Cutting a C₂₂H₁₆ hydrocarbon with four hexagons into fragments: lower bounds in the Hubbard model

The molecule is C₂₂H₁₆, with the SMILES C=C1C=CC2=C3C(=CC=C2C=CC2=CC=CC=C2)C=CC=C13. Its 22 carbons, numbered in that order, have one π orbital each, and the 25 bonds are 1–2–…–18, 19–20–21–22, 2–22, 5–10, 6–22, 7–19 and 13–18. The Hamiltonian is H = −t Σ hᵢⱼ + U Σ nᵢ↑nᵢ↓, where hᵢⱼ = Σσ (c†ᵢσ cⱼσ + h.c.) hops along a bond. Here t = 1 and U = 2, so energies are in units of t.

We bound E₀, the lowest energy of this finite lattice model with 22 π electrons, using interacting pieces of at most six atoms.

Bounds are rounded outwards (lower ones down, upper ones up), unless marked “about”. Gaps and percentages come from the printed numbers.

From above, the best determinant found, which breaks spin symmetry with |n↑ − n↓| up to 0.62, gives −19.082 and a matrix-product state of bond dimension 300 gives E₀ ≤ −20.506, with a hopping energy of −28.5. For a lower bound, put xᵢ = nᵢ − 1 and qᵢ = xᵢ²/2. Since Σxᵢ = 0, the on-site terms equal 2Σqᵢ. If H is cut into pieces, E₀ is at least the sum of their lowest eigenvalues, each taken over all electron numbers N and spins S (Anderson's bound).

Start with the bonds. Each term is shared equally among those of the 25 pieces that contain it. Like pieces share a row.

piece | how many | N, S | energy ≥
−h₁₂ + 2q₁ + (2/3)q₂ | 1 | 2, 0 | −1.44152
−h₂₃ + (2/3)q₂ + q₃ | 10 | 2, 0 | −1.62628
−h₂,₂₂ + (2/3)(q₂ + q₂₂) | 5 | 2, 0 | −1.69426
−h₃₄ + q₃ + q₄ | 9 | 2, 0 | −1.56156

So E₀ ≥ −1.44152 − 10×1.62628 − 5×1.69426 − 9×1.56156 = −40.22966. The pieces' ground states disagree: ⟨q₂⟩ is 0.171 in {1, 2} but 0.209 in {2, 22} (the symmetry-averaged trial state has 0.187). Moving a little of a term to the piece where it contributes the higher energy raises the sum.

The next table tunes the shares, then adds a free-electron piece that spans the whole graph (its minimum is −Σ|one-electron levels|), and then lets overlapping pieces trade terms Sᵢ·Sⱼ, xᵢxⱼ and longer hops that cancel in the sum. A piece that lies inside a larger one is dropped. A linking piece is a bond that those rings miss, with its neighbours if that makes at most six.

pieces | how many | atoms in each | equal | tuned | free piece | trades | gap/hopping energy | seconds
bonds | 25 | 2 | −40.23 | −40.20 | −27.26 | −27.26 | 24% | 5.0
stars (an atom and its neighbours) | 21 | 3–4 | −25.14 | −23.25 | −23.14 | −23.04 | 8.9% | 4.6
connected triples | 35 | 3 | −27.62 | −26.12 | −24.16 | −24.09 | 13% | 8.7
hexagons with linking pieces | 8 | 4–6 | −24.21 | −23.07 | −22.48 | −22.08 | 5.5% | 17
connected sets of four | 56 | 4 | −27.90 | −22.94 | −22.83 | −22.00 | 5.2% | 46
bonds with all their neighbours | 24 | 4–6 | −25.28 | −22.75 | −22.64 | −21.46 | 3.3% | 73

For the bonds with all their neighbours, the three steps remove 53%, 2% and 25% of the equal shares' gap. The connected sets of four end above the hexagons with linking pieces, although the latter have up to six atoms. Without the free piece, the tuned bonds do worse than simply dropping U, which gives about −30.01.

Here is a whole certificate on the hexagons with linking pieces, with the shares from the column “free piece” rounded. One piece is left with no terms. A piece's slack is its mean in the trial state less its bound.

piece | copies | N, S | energy ≥ | slack
−h₁₂ − 0.6(h₂₃ + h₂,₂₂) + 2q₁ + 2.1q₂ − 0.1q₃ + 0.2q₂₂ | 1 | 4, 1 | −1.842 | 0.110
−0.3h₂₃ − 0.9h₃₄ − 0.7h₄₅ − 0.4h₅₆ − 0.1h₆,₂₂ − 0.1q₂ + 2.1q₃ + 2q₄ + 1.6q₅ + 1.1q₆ | 1 | 6, 0 | −1.898 | 0.371
−0.2h₆₇ − 0.5h₇₈ − 0.8h₈₉ − 0.3h₉,₁₀ + 0.3q₆ + 1.1q₇ + 2(q₈ + q₉) + 0.1q₁₀ | 1 | 5, 1/2 | −1.368 | 0.238
−0.4(h₅,₁₀ + h₉,₁₀ + h₁₁,₁₂) − 0.7h₁₀,₁₁ + 0.4q₅ + 1.9q₁₀ + 1.8q₁₁ + 0.3q₁₂ | 1 | 5, 1/2 | −1.500 | 0.237
−0.1h₆₇ − 0.2h₆,₂₂ − 0.5h₇,₁₉ − 0.9h₁₉,₂₀ − h₂₀,₂₁ − 0.6h₂₁,₂₂ + 0.6q₆ + 0.9q₇ + 2(q₁₉ + q₂₀ + q₂₁) + 1.8q₂₂ | 1 | 6, 0 | −2.582 | 0.339
−0.3h₁₁,₁₂ − 0.8h₁₂,₁₃ − 0.6(h₁₃,₁₄ + h₁₃,₁₈) + 0.2q₁₁ + 1.7q₁₂ + 2.2q₁₃ + 0.1(q₁₄ + q₁₈) | 1 | 5, 1/2 | −1.907 | 0.208
−0.3(h₁₃,₁₄ + h₁₃,₁₈) − (h₁₄,₁₅ + h₁₅,₁₆ + h₁₆,₁₇ + h₁₇,₁₈) − 0.2q₁₃ + 1.9(q₁₄ + q₁₈) + 2(q₁₅ + q₁₆ + q₁₇) | 1 | 6, 0 | −4.140 | 0.115
−0.1(h₂₃ + h₃₄ + h₁₃,₁₄ + h₁₃,₁₈ + h₁₉,₂₀) − 0.4(h₂,₂₂ + h₂₁,₂₂) − 0.3(h₄₅ + h₉,₁₀ + h₁₀,₁₁ + h₁₁,₁₂) − 0.6(h₅₆ + h₅,₁₀) − 0.7(h₆₇ + h₆,₂₂) − 0.5(h₇₈ + h₇,₁₉) − 0.2(h₈₉ + h₁₂,₁₃) | 1 | free | −7.360 | 0.472

So E₀ ≥ −1.842 − 1.898 − 1.368 − 1.500 − 2.582 − 1.907 − 4.140 − 7.360 = −22.597. The slacks add up to 2.090, which is this certificate's gap up to rounding, and 23% of that lies in the free piece. The best entry in the table of all the cuts gives −21.46 ≤ E₀ ≤ −20.506.